Low levels of a Song–Lin-type potential for charmonium, bounded by tangent power laws

In the continuum in three dimensions, H = −0.625∇² + V(r), in GeV and GeV⁻¹, for two quarks of mass 1.6, with V(r) = −0.6/√r + 0.5√r. A level (n,ℓ) has n radial nodes and angular momentum ℓ. Bound (0,0), (0,1), (0,2), (1,1), (2,0), (1,2), (0,4), (2,1) and (3,0), with errors relative to each level's kinetic energy.

Bounds are rounded outwards (lower ones down, upper ones up). Errors and gaps come from the printed numbers.

Here V′ = 0.05(6/r + 5)/√r is positive, and V″ = −0.025(18 + 5r)/r^(5/2). If V is a convex function of h(r), each tangent c + a h lies below V and bounds every level from below, by min–max. Concavity gives upper bounds. Any contact radius t is valid. The tables round the best t, and give the tangent's a and c, the level in the potential a h, and the bound that results. Errors are measured from the middle of the node count's intervals, in the last table.

For h = −1/r, rV″ + 2V′ = 0.075(2/r + 5)/√r is positive, so V is convex in h. Then a = 0.05√t (6 + 5t) and c = 0.75√t − 0.3/√t. The Coulomb levels give E ≥ c − 0.4a²/N², with N = n + ℓ + 1. This is best where t³V′ = 0.05t^(3/2) (6 + 5t) equals 1.25N².
level | N | t | a | c | level of a h | lower | error
(0,0) | 1 | 1.51 | 0.8325 | 0.6775 | −0.2772 | 0.400 | 40%
(0,1) | 2 | 2.9 | 1.7455 | 1.1010 | −0.3047 | 0.796 | 23%
(0,2) | 3 | 4.1 | 2.683 | 1.3705 | −0.3199 | 1.050 | 17%
(1,1) | 3 | 4.1 | 2.683 | 1.3705 | −0.3199 | 1.050 | 46%
(2,0) | 3 | 4.1 | 2.683 | 1.3705 | −0.3199 | 1.050 | 73%
(1,2) | 4 | 5.3 | 3.741 | 1.5963 | −0.3499 | 1.246 | 36%
(0,4) | 5 | 6.4 | 4.807 | 1.7788 | −0.3697 | 1.409 | 10%
(2,1) | 4 | 5.3 | 3.741 | 1.5963 | −0.3499 | 1.246 | 58%
(3,0) | 4 | 5.3 | 3.741 | 1.5963 | −0.3499 | 1.246 | 77%

For h = r², rV″ − V′ = −0.375(2/r + 1)/√r is negative, so V is concave in h. Then a = 0.025(6 + 5t)/t^(5/2) and c = 0.375(t − 2)/√t. The oscillator gives E ≤ c + M√(0.625a), with M = 4n + 2ℓ + 3. This is best where t³V′ = 0.05t^(3/2) (6 + 5t) equals 0.3125M².
level | M | t | a | c | level of a h | upper | error
(0,0) | 3 | 2.2 | 0.05920 | 0.0506 | 0.5771 | 0.628 | 39%
(0,1) | 5 | 3.5 | 0.02564 | 0.3007 | 0.6329 | 0.934 | 21%
(0,2) | 7 | 4.7 | 0.01540 | 0.4670 | 0.6867 | 1.154 | 14%
(1,1) | 9 | 5.9 | 0.0104964 | 0.6021 | 0.7290 | 1.332 | 33%
(2,0) | 11 | 7 | 0.0079064 | 0.7087 | 0.7733 | 1.482 | 42%
(1,2) | 11 | 7 | 0.0079064 | 0.7087 | 0.7733 | 1.482 | 26%
(0,4) | 11 | 7 | 0.0079064 | 0.7087 | 0.7733 | 1.482 | 8.6%
(2,1) | 13 | 8 | 0.006353 | 0.7955 | 0.8192 | 1.615 | 36%
(3,0) | 15 | 9.1 | 0.005154 | 0.8826 | 0.8513 | 1.734 | 41%

For h = −1/√r, rV″ + 3V′/2 = 0.25/√r is positive, so V is convex in h. Then a = 0.6 + 0.5t and c = √t. By scaling, E ≥ c + 0.625ε(1.6a)^(4/3), where ε is a node-count bound for −∇² − 1/√r.
level | ε | t | a | c | level of a h | lower | error
(0,0) | −0.43805 | 1.68 | 1.440 | 1.2961 | −0.8331 | 0.463 | 18%
(0,1) | −0.28662 | 3 | 2.100 | 1.7321 | −0.9015 | 0.830 | 12%
(0,2) | −0.22151 | 4.3 | 2.750 | 2.0736 | −0.9982 | 1.075 | 9.1%
(1,1) | −0.20981 | 4.6 | 2.9000 | 2.14476 | −1.01484 | 1.129 | 24%
(2,0) | −0.19756 | 5 | 3.1000 | 2.2361 | −1.0445 | 1.191 | 35%
(1,2) | −0.17682 | 5.7 | 3.4500 | 2.3875 | −1.0781 | 1.309 | 20%
(0,4) | −0.15918 | 6.6 | 3.9000 | 2.5690 | −1.1429 | 1.426 | 5.9%
(2,1) | −0.16942 | 6.1 | 3.6500 | 2.4698 | −1.1136 | 1.356 | 30%
(3,0) | −0.16171 | 6.4 | 3.8000 | 2.5298 | −1.1216 | 1.408 | 38%

For h = √r, rV″ + V′/2 = −0.3/r^(3/2) is negative, so V is concave in h. Then a = 0.6/t + 0.5 and c = −1.2/√t. By scaling, E ≤ c + 0.625ε(1.6a)^(4/5), where ε is a node-count bound for −∇² + √r.
level | ε | t | a | c | level of a h | upper | error
(0,0) | 1.8334 | 1.94 | 0.80928 | −0.8615 | 1.4090 | 0.548 | 11%
(0,1) | 2.3005 | 3.3 | 0.68182 | −0.6606 | 1.5415 | 0.881 | 4.2%
(0,2) | 2.6576 | 4.5 | 0.6333333 | −0.565685 | 1.678694 | 1.1131 | 2.2%
(1,1) | 2.8544 | 5.3 | 0.61321 | −0.5212 | 1.7570 | 1.236 | 5.8%
(2,0) | 3.0512 | 6.1 | 0.59836 | −0.4859 | 1.8417 | 1.356 | 8.7%
(1,2) | 3.1204 | 6.4 | 0.59375 | −0.4743 | 1.8718 | 1.398 | 3.8%
(0,4) | 3.2124 | 6.8 | 0.588235 | −0.46018 | 1.91270 | 1.4526 | 0.98%
(2,1) | 3.2859 | 7.1 | 0.58451 | −0.4504 | 1.9465 | 1.497 | 5.8%
(3,0) | 3.4522 | 7.9 | 0.57595 | −0.4269 | 2.0211 | 1.595 | 7.6%

A validated node count gives the true levels. They are shown with the gap between the best bounds above, the uncertified kinetic energy and mean radius, and the local power 1 + rV″/V′ there:
level | E between | envelope gap | ⟨T⟩ | ⟨r⟩ | power
(0,0) | 0.5156 and 0.5157 | 29% | 0.290 | 2.04 | 0.13
(0,1) | 0.8680 and 0.8681 | 16% | 0.312 | 3.37 | 0.24
(0,2) | 1.10560 and 1.10561 | 11% | 0.337 | 4.60 | 0.29
(1,1) | 1.2153 and 1.2154 | 30% | 0.356 | 5.50 | 0.32
(2,0) | 1.3235 and 1.3236 | 44% | 0.375 | 6.40 | 0.34
(1,2) | 1.3834 and 1.3835 | 24% | 0.378 | 6.62 | 0.35
(0,4) | 1.44884 and 1.44885 | 6.9% | 0.384 | 6.86 | 0.35
(2,1) | 1.4740 and 1.4741 | 36% | 0.394 | 7.48 | 0.36
(3,0) | 1.5638 and 1.5639 | 45% | 0.411 | 8.34 | 0.37

Of the eight steps between these levels in order of energy, the envelopes prove (0,0) < (0,1), (0,1) < (0,2), (0,2) < (1,1) and (1,2) < (0,4). Convexity in −1/r itself (Baumgartner–Grosse–Martin) puts (1,1) above (0,2), (2,0) above (1,1), (2,1) above (1,2) and (3,0) above (2,1), in fact by 0.11, 0.11, 0.091 and 0.090. Concavity in r² puts (2,0) below (1,2) and (1,2) below (0,4), in fact by 0.060 and 0.065.